Quantum energy of scalar vibrations on the stacked checkerboard lattice at T = 1/4

The infinite stacked checkerboard lattice has sites A and B in each cell (r₁,r₂,r₃). The bonds are A–A(1,0,0), A–A(0,0,1), A–B, A–B(1,0,0), A–B(0,−1,0), A–B(1,−1,0), B–B(0,1,0), B–B(0,0,1) and their translates, where a bare letter means cell 0. Each site has one displacement u, with mass 1. Bonds have energy ½κ(u − u′)², with κ = 1 on every bond. With ħ and Boltzmann's constant 1, bound W, the excess of the quantum over the classical mean energy per mode.

Bounds are rounded outwards (lower ones down, upper ones up), and the gaps between them come from the printed numbers.

W is the mean of g = T(y coth y − 1), y = 2√x, over the eigenvalues x = ω² of D, the matrix of force constants. As a sum of 2Tx/(x + ν²) over Matsubara frequencies ν, g(x) has derivatives of alternating sign. The largest absolute row sum of D is 16, so x ≤ 16.

Summing the squares in a row of Dᵏ gives the diagonal of D²ᵏ.
D²: 8² + 8×1² = 72; D⁴: 72² + 2×16² + 6×14² + 14×2² + 16×1² = 6944; D⁶: 692² + 2×213² + 4×164² + 2×163² + 12×42² + 2×40² + 2×24² + 2×20² + 8×19² + 4×18² + 4×6² + 40×3² + 10×2² + 16×1² = 761388.

For k = 0, 1, …, the moments mₖ = ⟨xᵏ⟩ begin 1, 8, 72, 692, 6944, 71868, 761388, 8214816. The means of (16 − x)xᵏ begin 8, 56, 460, 4128, 39236, 388500.

A Gauss, Radau or Lobatto rule replaces the spectrum by a few weighted nodes with the same moments up to order K, fixing none, one or both ends of x's range as nodes. The others are the roots of a polynomial that is orthogonal under the weight which vanishes at those ends. The rule integrates a Hermite interpolant of g, whose remainder has one sign, so rules with a node at 0 give lower bounds and the others upper bounds.
K = 1: Lobatto gives (1/2) g(0) + (1/2) g(16), so W ≥ 0.875.
   Gauss gives g(8), so W ≤ 1.165.
K = 2: Radau gives (1/9) g(0) + (8/9) g(9), so W ≥ 1.111.
   Radau gives (8/9) g(7) + (1/9) g(16) ≈ 0.9537 + 0.1944, so W ≤ 1.149.
K = 3: Lobatto gives (17/230) g(0) + 0.8756 g(115/14) + (11/218) g(16) ≈ 0 + 1.036 + 0.088, so W ≥ 1.124.
   Gauss, from the roots of 2x² − 29x + 88, gives 0.3718 g((29 − √137)/4) + 0.6282 g((29 + √137)/4) ≈ 0.294 + 0.845, so W ≤ 1.139.
K = 4: Radau, from the roots of 22x² − 358x + 1319, gives (39/1319) g(0) + 0.46437 g(5.6372) + 0.506065 g(10.6355) ≈ 0 + 0.43526 + 0.69868, so W ≥ 1.1339.
   Radau, from the roots of 34x² − 454x + 1223, gives 0.29035 g(3.7431) + 0.69500 g(9.6098) + (39/2663) g(16) ≈ 0.20853 + 0.90350 + 0.02563, so W ≤ 1.1377.
K = 5: Lobatto, from the roots of 1223x² − 18646x + 63011, gives 0.02231 g(0) + 0.389476 g(5.05609) + 0.581872 g(10.1900) + 0.006343 g(16) ≈ 0 + 0.34062 + 0.78326 + 0.01110, so W ≥ 1.1349.
   Gauss, from the roots of 39x³ − 814x² + 4939x − 7892, gives 0.1384 g(2.514) + 0.4969 g(7.239) + 0.3647 g(11.12) ≈ 0.0755 + 0.5443 + 0.5169, so W ≤ 1.1367.
K = 6: Radau, from the roots of 1973x³ − 45232x² + 315799x − 642187, gives 0.01119 g(0) + 0.2034829 g(3.592019) + 0.4884935 g(7.983969) + 0.2968383 g(11.34951) ≈ 0 + 0.1421528 + 0.5680353 + 0.4258016, so W ≥ 1.13598.
   Radau, from the roots of 5623x³ − 111100x² + 628485x − 912613, gives 0.11253 g(2.2357) + 0.452776 g(6.72086) + 0.4327673 g(10.80162) + 0.001924 g(16) ≈ 0.056423 + 0.473745 + 0.602974 + 0.003367, so W ≤ 1.13651.

Gaps are relative to the last row's midpoint, W ≈ 1.14, and some odd K are skipped.
K | W ≥ | W ≤ | gap/W
6 | 1.13598 | 1.13651 | 0.046%
7 | 1.13609 | 1.13633 | 0.021%
8 | 1.136225 | 1.136306 | 0.0071%
10 | 1.136261 | 1.136276 | 0.0013%
12 | 1.1362673 | 1.1362696 | 0.00020%
13 | 1.13626778 | 1.13626877 | 8.7×10⁻⁵%
These rules and 16 exact moments took 0.09 s. The Wigner–Kirkwood series begins 8/3 − 32/5 + 22144/945 − 63488/675 ≈ −74.36, with growing terms. Over a range of T, K = 8 gives:
T | W ≥ | W ≤
1 | 0.584993 | 0.584994
1/2 | 0.903541 | 0.903542
1/4 | 1.136225 | 1.136306
1/8 | 1.26017 | 1.26069
1/16 | 1.32232 | 1.32318

Taking diagonal elements on A alone, with moments 1, 8, 72, 692, 6944, 71868, …, bounds its kinetic energy per coordinate: 0.69313389 ≤ ⟨p²/2m⟩ ≤ 0.69313439, where classically it is 1/8.